Charge transfer with three strictly correlated electrons on 7 sites of a face-centred cubic lattice

A finite lattice model has three electrons, at most one per site. With coordinates in units of 1/√2, the sites are A (1,0,0), B (3,0,0), C (2,0,1), D (1,1,1), E (2,2,1), F (1,0,2), G (0,0,3). The Coulomb pair energy 100/r is rounded to w = 100, 71, 58, 50, 45, 41, 33 at squared distances r² = 1, 2, 3, 4, 5, 6, 9. For 0 ≤ x ≤ 0.8 the mean occupations are ρ = A 0.4, B 0.2, C 0.8 − x, D 0.8 − x, E 0.2 + x, F 0.6, G x. A plan is a mixture of configurations (lists of occupied sites) with these means, and V(x) is the least mean repulsion of any plan.

The pair energies are
   B   C   D   E   F   G
A 71 100 100  58  71  45
B    100  58  58  50  33
C        100  71 100  50
D            100 100  58
E                 58  41
F                    100

Lower bounds. For a potential u on the sites, let c be the least of repulsion minus summed u over the 35 configurations. Averaging over a plan gives V(x) ≥ c + Σ u_i ρ_i(x), a line of slope u_E + u_G − u_C − u_D. Each u below is optimal at the stated x, and a configuration that attains c is in brackets.
1. At x = 0, u = (92, 42, 134, 121, 50, 92, 0) has c = 300 − 347 = −47 (ACD) and Σuρ = 314.4 − 205x, so V ≥ 267.4 − 205x.
2. At x = 0.8, u = (21, 0, 39, 65, 39, 76, 33) has c = 187 − 136 = 51 (AEF) and Σuρ = 145 − 32x, so V ≥ 196 − 32x.
3. Lines 1 and 2 cross at x ≈ 0.41, where u = (25, 0, 59, 62, 16, 96, 37) has c = 187 − 137 = 50 (AEF) and Σuρ = 167.6 − 68x, so V ≥ 217.6 − 68x.
4. Lines 1 and 3 cross at x ≈ 0.36, where u = (67, 42, 109, 88, 42, 67, 0) has c = 229 − 218 = 11 (ACE) and Σuρ = 241.4 − 155x, so V ≥ 252.4 − 155x.

Upper bounds. At both ends, and wherever the highest line changes, a plan attains it:
x = 0: 0.4 ACD + 0.2 BDF + 0.2 CDF + 0.2 CEF costs 0.4·300 + 0.2·208 + 0.2·300 + 0.2·229 = 267.4.
Lines 1 and 4, x = 15/50 = 0.3: 0.3 AEF + 0.3 CDG + 0.2 BDF + 0.1 ACE + 0.1 CEF costs 0.3·187 + 0.3·208 + 0.2·208 + 0.1·229 + 0.1·229 = 205.9.
Lines 4 and 3, x = 34.8/87 = 0.4: 0.4 AEF + 0.2 BDF + 0.2 CDG + 0.2 CEG costs 0.4·187 + 0.2·208 + 0.2·208 + 0.2·162 = 190.4.
Lines 3 and 2, x = 21.6/36 = 0.6: 0.4 AEF + 0.2 BDG + 0.2 CEG + 0.2 EFG costs 0.4·187 + 0.2·149 + 0.2·162 + 0.2·199 = 176.8.
x = 0.8: 0.4 AEG + 0.4 EFG + 0.2 BEF costs 0.4·144 + 0.4·199 + 0.2·166 = 170.4.
Mixing neighbouring plans attains it in between, so V is exact throughout. Its greatest sag below its end-to-end chord is 28.5, and relative to that the largest gap was 24% with 2 lines and 11% with 3.

At a kink two potentials are optimal, so their difference stops a combination of counts n from fluctuating:
x | slope | in every optimal plan
0.3 | −205 → −155 | 25n(BG) + 17n(E) − 8n(D) = 17, and also n(BEG) = 1
0.4 | −155 → −68 | 79n(G) + 71n(F) + 16n(DE) − 8n(C) = 87, and also n(CF) = 1
0.6 | −68 → −32 | 43n(E) + 23n(D) + 20n(B) + 16n(AG) = 59, and also n(AG) = 1
For any bias b between −155 and −68, V(x) − bx is least at x = 0.4.